Density-matrix conditions for 1-azabutadiene in the Hubbard model

The molecule is C₃H₅N, with the SMILES C=CC=N. Its four heavy atoms, numbered in that order, have one π orbital each, and the three bonds are 1–2–3–4. The Hamiltonian is H = −t Σ hᵢⱼ + Σ εᵢnᵢ + U Σ nᵢ↑nᵢ↓, where hᵢⱼ = Σσ (c†ᵢσ cⱼσ + h.c.) hops along a bond. Here t = 1 and U = 1.5, so energies are in units of t. The site energy εᵢ is −0.5 on nitrogen 4, and 0 elsewhere.

We bound E₀, the lowest energy of this finite lattice model with four π electrons and any spin, by minimizing ⟨H⟩ under conditions that every two-electron density matrix obeys. The dual solutions are verified in interval arithmetic.

Bounds are rounded outwards (lower ones down, upper ones up). Gaps, gains and their percentages come from the printed numbers, and those marked ≤ are rounded up.

The Hückel levels are −1.712, −0.812, 0.460 and 1.565, so four free electrons close a shell below a gap of 1.272. The best determinant found gives E₀ ≤ −3.5172 and a numerical eigenvector of spin 0 over 36 determinants gives E₀ ≤ −3.7369, a correlation energy of 0.2197.

Averaged over spin rotations, the one- and two-electron density matrices have 86 distinct entries, which fix ⟨H⟩ and are tied by ⟨Σnᵢ⟩ = 4 and ⟨c†c(Σnᵢ − 4)⟩ = 0. Condition D asks for ⟨A†A⟩ ≥ 0 for every combination A of products cc, which gives blocks of 10 singlet and 6 triplet pairs. Alone, it lets all 6 electron pairs take the ground state of two electrons with the one-body terms divided by 3. That energy is at least −0.9450 for a singlet and −0.8415 for a triplet, so E₀ ≥ 6×(−0.9450) = −5.6700. This puts 3.50 electrons in one orbital.

Q does the same for c†c†, and G for c†c less a constant, with 16 charge and 16 spin operators. T1 and T2 ask for ⟨A†A + AA†⟩ ≥ 0 with A made of ccc or of c†cc, in which three-electron terms cancel; T2 has 64 spin-½ and 24 spin-3/2 operators.

conditions | largest block | seconds | E₀ ≥ | gap/correlation energy
DQ | 10 | 0.06 | −3.922 | 84%
DG | 16 | 0.09 | −3.7519 | 6.8%
DQG | 16 | 0.09 | −3.7455 | 3.9%
DQG + T1 | 20 | 0.1 | −3.7372 | 0.14%
DQG + T2 terms within a bond | 22 | 0.1 | −3.7455 | 3.9%
DQG + T2 terms on any two atoms | 40 | 0.2 | −3.7386 | 0.77%
DQG + T1 + T2 | 64 | 0.3 | −3.7370 | ≤0.05%

The optima found violate the missing conditions by these lowest eigenvalues, for A with a unit vector of coefficients over distinct products of spin orbitals.

optimum | Q (singlet, triplet) | G (charge, spin) | T1 (spin ½, 3/2) | T2 (spin ½, 3/2)
D | −0.96, −0.96 | −0.97, −3.5 | −0.99, −0.99 | −3.5, −3.5
DQ | imposed | −0.082, −0.082 | −0.045, −0.031 | −0.12, −0.076
DG | −0.017, −0.00099 | imposed | −0.013, −0.0048 | −0.023, −0.011
DQG | imposed | imposed | −0.0029, −0.0012 | −0.0049, −0.0035
DQG + T1 | imposed | imposed | imposed | ≈ 0, ≈ 0

A most violated T2 operator at the DQG optimum has 10%, 62% and 28% of its weight on one, two and three atoms. Of the 0.0085 that T1 and T2 gain together, T1 alone brings 98% and T2 within bonds 0%. Taking one block out of DQG lowers its unrounded bound by 0.032 for G's spin block, 0.016 for G's charge block, 0.006 for D's singlets and 0.006 for Q's singlets, and by under 0.001 for D's triplets or Q's triplets. Some of the uncertified optimal moments compare with the trial state's as follows.

moment | DQ | DQG | all five | trial state
⟨n₁⟩ | 0.962 | 0.957 | 0.959 | 0.959
⟨n₂⟩ | 0.995 | 0.992 | 0.992 | 0.992
⟨n₃⟩ | 0.922 | 0.911 | 0.909 | 0.909
⟨n₄⟩ | 1.122 | 1.140 | 1.140 | 1.140
⟨n₁↑n₁↓⟩ | 0.116 | 0.143 | 0.145 | 0.145
⟨n₂↑n₂↓⟩ | 0.132 | 0.177 | 0.182 | 0.182
⟨n₃↑n₃↓⟩ | 0.098 | 0.142 | 0.145 | 0.145
⟨n₄↑n₄↓⟩ | 0.202 | 0.244 | 0.246 | 0.246
⟨h₁₂⟩ | 1.702 | 1.684 | 1.694 | 1.694
⟨h₂₃⟩ | 0.791 | 0.873 | 0.864 | 0.864
⟨h₃₄⟩ | 1.690 | 1.677 | 1.686 | 1.686
⟨S₁·S₂⟩ | −0.552 | −0.408 | −0.408 | −0.408
⟨S₂·S₃⟩ | −0.126 | −0.111 | −0.101 | −0.101
⟨S₃·S₄⟩ | −0.545 | −0.397 | −0.397 | −0.397
natural occupation 1 | 1.939 | 1.964 | 1.964 | 1.964
natural occupation 2 | 1.939 | 1.917 | 1.922 | 1.922
natural occupation 3 | 0.061 | 0.084 | 0.080 | 0.080
natural occupation 4 | 0.061 | 0.036 | 0.034 | 0.034

As the electron number N varies, the first three rungs give these lower bounds.

N | best determinant | trial spin | E₀ ≤ | DQ | DG | DQG | last gap/correlation energy
2 | −3.00455 | 0 | −3.10456 | −3.10457 | −3.10457 | −3.10457 | ≤0.01%
3 | −3.516 | 1/2 | −3.617 | −3.702 | −3.652 | −3.637 | 20%
4 | −3.5172 | 0 | −3.7369 | −3.922 | −3.7519 | −3.7455 | 3.9%
5 | −2.327 | 1/2 | −2.424 | −2.512 | −2.547 | −2.444 | 21%
6 | −0.66967 | 0 | −0.76211 | −0.76212 | −0.829 | −0.76212 | ≤0.02%